Young-diagram inequalities for the SU(3) kagome strip

For each n ∈ ℤ, the sites aₙ, bₙ, cₙ, dₙ and fₙ have three states (colours), P swaps two sites, and

H = Σₙ [2 [P(aₙ, cₙ) + P(bₙ, cₙ) + P(cₙ, dₙ) + P(cₙ, fₙ)] + 4 [P(aₙ, dₙ) + P(bₙ, fₙ)] + 3 [P(dₙ, aₙ₊₁) + P(fₙ, bₙ₊₁)]].

Bound the ground-state energy per cell, e, in exact rationals.

Bounds and percentage ranges are rounded outwards (lower ends down, upper ends up), but values after ≈ are rounded to the nearest. The gap and percentages come from the printed bounds.

Averaged over n, let x = ⟨P(aₙ, cₙ) + P(bₙ, cₙ) + P(cₙ, dₙ) + P(cₙ, fₙ)⟩/4, y = ⟨P(aₙ, dₙ) + P(bₙ, fₙ)⟩/2 and z = ⟨P(dₙ, aₙ₊₁) + P(fₙ, bₙ₊₁)⟩/2, so that e = 8x + 8y + 6z. A block here is two groups of sites, with one coupling inside each and one between them. The sum P(A) of all swaps in a group equals Σ(column − row) over the boxes of its Young diagram, which has at most three rows and is written by row lengths. The swaps across are P(A; B) = P(A ∪ B) − P(A) − P(B), and α⊗β → γ gives the diagrams of A, B and A ∪ B. A block's lowest level, averaged over its images under the lattice's symmetries, is a linear inequality on the means, and a linear program combines these.

Single bonds give x ≥ −1, y ≥ −1 and z ≥ −1, so e ≥ −8 − 8 − 6 = −22. Such blocks of three gain nothing in x, y and z alone.

Blocks of four sites:
- P(a₁, b₁, d₁; c₁) is least for [21]⊗[1] → [211], at −2 − 0 = −2, so x ≥ −2/3 (the last optimum had −1).
- P(a₁, c₁, a₂; d₁) is least for [21]⊗[1] → [211], at −2 − 0 = −2, so x + y + z ≥ −2 (was −3).
Then e = 2x + 6(x + y + z) + 2y ≥ −4/3 − 12 − 2 = −46/3 ≈ −15.3333. An optimal point is x = −2/3, y = −1, z = −1/3.

Blocks of five sites:
- P(a₁, b₁, d₁, f₁; c₁) is least for [22]⊗[1] → [221], at −2 − 0 = −2, tied with [31]⊗[1] → [311], so x ≥ −1/2 (was −2/3).
Then e = 2x + 6(x + y + z) + 2y ≥ −1 − 12 − 2 = −15. An optimal point is x = −1/2, y = −1, z = −1/2. Such blocks of six gain nothing in x, y and z alone.

All two-group blocks of up to six among seven consecutive sites (ordered a₁, b₁, c₁, d₁, f₁, a₂, …), with 12 unknowns, stay at −15.

From above, take products of antisymmetrized blocks. A swap is −1 inside one, and between blocks its mean is the chance of equal colours. Periods of 1 and 2 cells were searched.
- Single sites, repeated every cell: give colour 1 to a₁, b₁, colour 2 to c₁ and colour 3 to d₁, f₁. Then x = 0, y = 0 and z = 0, so e ≤ 0.
- Pairs, repeated every two cells: antisymmetrize a₁d₁ in colours {1, 2}, b₁f₁ in colours {1, 2}, a₂d₂ in colours {1, 3} and b₂f₂ in colours {1, 3}; give colour 2 to c₂ and colour 3 to c₁. Then x = 0, y = −1 and z = 1/4, so e ≤ −13/2 = −6.5.
- Up to three sites, repeated every two cells: antisymmetrize a₁d₁ in colours {1, 2}, b₁c₁f₁ in a singlet, a₂d₂ in colours {1, 3} and b₂c₂f₂ in a singlet. Then x = (−4×1 + 4×1/3)/8 = −1/3, y = −1 and z = (2×1/4 + 2×1/3)/4 = 7/24, so e ≤ −107/12 ≈ −8.9167.

Numerically, weighted clusters of 9 sites certify e ≥ −13.169 (0.2 s for the best cluster tried), and a matrix-product state of bond dimension 32 certifies e ≤ −11.538 (4 s). The gap between the rational bounds −15 and −107/12 is 6.08, about 32% of the best upper bound's depth below the infinite-temperature energy of 22/3. By the numerical bounds, the rational lower bound's own error is 30 to 57% of that gap.

The matrix-product state has x = −0.4606, y = −0.8960 and z = −0.1142 (uncertified). Its excess over −15, which includes its own error, is the sum of each inequality's slack times its multiplier:

inequality | slack | multiplier | product
x ≥ −1/2 | 0.0394 | 2 | 0.0788
x + y + z ≥ −2 | 0.5292 | 6 | 3.1752
y ≥ −1 | 0.1040 | 2 | 0.2080

These products, from the rounded means, add up to 3.4620.

With coupling J on the z bonds, e = 8x + 8y + 2Jz. The inequalities above give:

J | optimal x, y, z | e ≥
0 to 4 | −1/2, −1, −1/2 | −12 − J
4 to 16 | 0, −1, −1 | −8 − 2J